The vorticity at which a superconducting disc nucleates in a non-uniform field

The linearized Ginzburg–Landau operator H = (−i∇ − A)² acts on the continuum disc r < 1, with ∂ψ/∂r = 0 at r = 1. The field is B = 2 + 4r², plus a line of 0.25 flux quanta at the centre, where ψ vanishes, so A_φ = 0.25/r + r + r³. Which angular factor e^(imφ) has the lowest level E, and what is E?

Bounds are rounded outwards (lower ones down, upper ones up). Gaps come from the printed numbers.

The enclosed flux is Φ = 0.25 + r² + r⁴ quanta, and sector m has the potential (m − Φ)²/r². Since 0.25 ≤ Φ ≤ 2.25, any m < 0 or m > 3 has a higher potential everywhere than the nearer of those two, and can't be lowest. Put x = r² and write the radial function as r^|m − 0.25| f(x). For f > 0 obeying the boundary conditions, a sector's lowest level lies within the range of Hf/f (Barta). When its numerator and denominator are expanded in x^j(1 − x)^(n − j), with n the larger degree, Hf/f is a weighted mean of the ratios of their coefficients. Numerical solutions suggest separating the sectors at 2.3.

m = 1: Hf = [−8x f″ − 14f′ − (3 + x − 4x² − 2x³)f]/2, with f′(1) = −(3/8)f(1).
  f = 13 − 7x + 2x², f′ = −7 + 4x,
  Hf/f = (59 − 80x + 53x² − 4x³ − 6x⁴ + 4x⁵)/(26 − 14x + 4x²).
The ratios are 59/26 ≈ 2.27, 215/116 ≈ 1.85, 323/208 ≈ 1.55, 265/188 ≈ 1.41, 120/86 ≈ 1.40, 26/16 ≈ 1.63, all below 2.3.

m = 0: Hf = [−8x f″ − 10f′ + (1 + 3x + 4x² + 2x³)f]/2, with f′(1) = −(1/8)f(1).
  f = 12 − 7x + 3x², f′ = −7 + 6x,
  Hf/f = (82 − 79x + 30x² + 5x³ − 2x⁴ + 6x⁵)/(24 − 14x + 6x²).
The ratios are 82/24 ≈ 3.42, 331/106 ≈ 3.12, 534/190 ≈ 2.81, 441/174 ≈ 2.53, 192/82 ≈ 2.34, 42/16 ≈ 2.63, all above 2.3.

m = 2: Hf = [−8x f″ − 22f′ − (7 + 5x − 4x² − 2x³)f]/2, with f′(1) = −(7/8)f(1).
  f = 16 − 9x + x², f′ = −9 + 2x,
  Hf/f = (86 − 77x + 102x² − 9x³ − 14x⁴ + 2x⁵)/(32 − 18x + 2x²).
The ratios are 86/32 ≈ 2.69, 353/142 ≈ 2.49, 654/250 ≈ 2.62, 695/218 ≈ 3.19, 396/94 ≈ 4.21, 90/16 ≈ 5.63, all above 2.3.

m = 3: Hf = [−8x f″ − 30f′ − (11 + 9x − 4x² − 2x³)f]/2, with f′(1) = −(11/8)f(1).
  f = 19 − 11x, f′ = −11,
  Hf/f = (121 − 50x + 175x² − 6x³ − 22x⁴)/(38 − 22x).
The ratios are 121/38 ≈ 3.18, 434/130 ≈ 3.34, 751/162 ≈ 4.64, 678/86 ≈ 7.88, 218/16 ≈ 13.63, all above 2.3.

So the ground state has m = 1. Polynomials fitted to flatten Hf/f about the numerical energies, checked exactly, for it and for m = 0, which lies about 1.20 higher:
degree | E ≥ | E ≤ | m = 0 level ≥ | ≤ | E's gap/splitting | seconds
3 | 1.616 | 1.642 | 2.797 | 2.855 | 0.022 | 0.008
4 | 1.6272 | 1.6307 | 2.820 | 2.832 | 0.0029 | 0.009
6 | 1.628873 | 1.628899 | 2.825350 | 2.825442 | 2.2e-5 | 0.01
8 | 1.62888571 | 1.62888616 | 2.82539509 | 2.82539605 | 3.8e-7 | 0.02

The candidate sectors' lowest levels are about 2.825 (m = 0), 1.629 (m = 1), 3.819 (m = 2) and 8.185 (m = 3). The commutator bound H ≥ B would claim 2, which is false here: it omits a boundary term.

The lowest sector as B is scaled, with the flux line fixed:
factor | m | lower | upper
0.3 | 0 | 0.9598 | 0.9599
0.55 | 0 | 1.4724 | 1.4725
0.85 | 1 | 1.5143 | 1.5144
1 | 1 | 1.6288 | 1.6289
1.1 | 1 | 1.7444 | 1.7445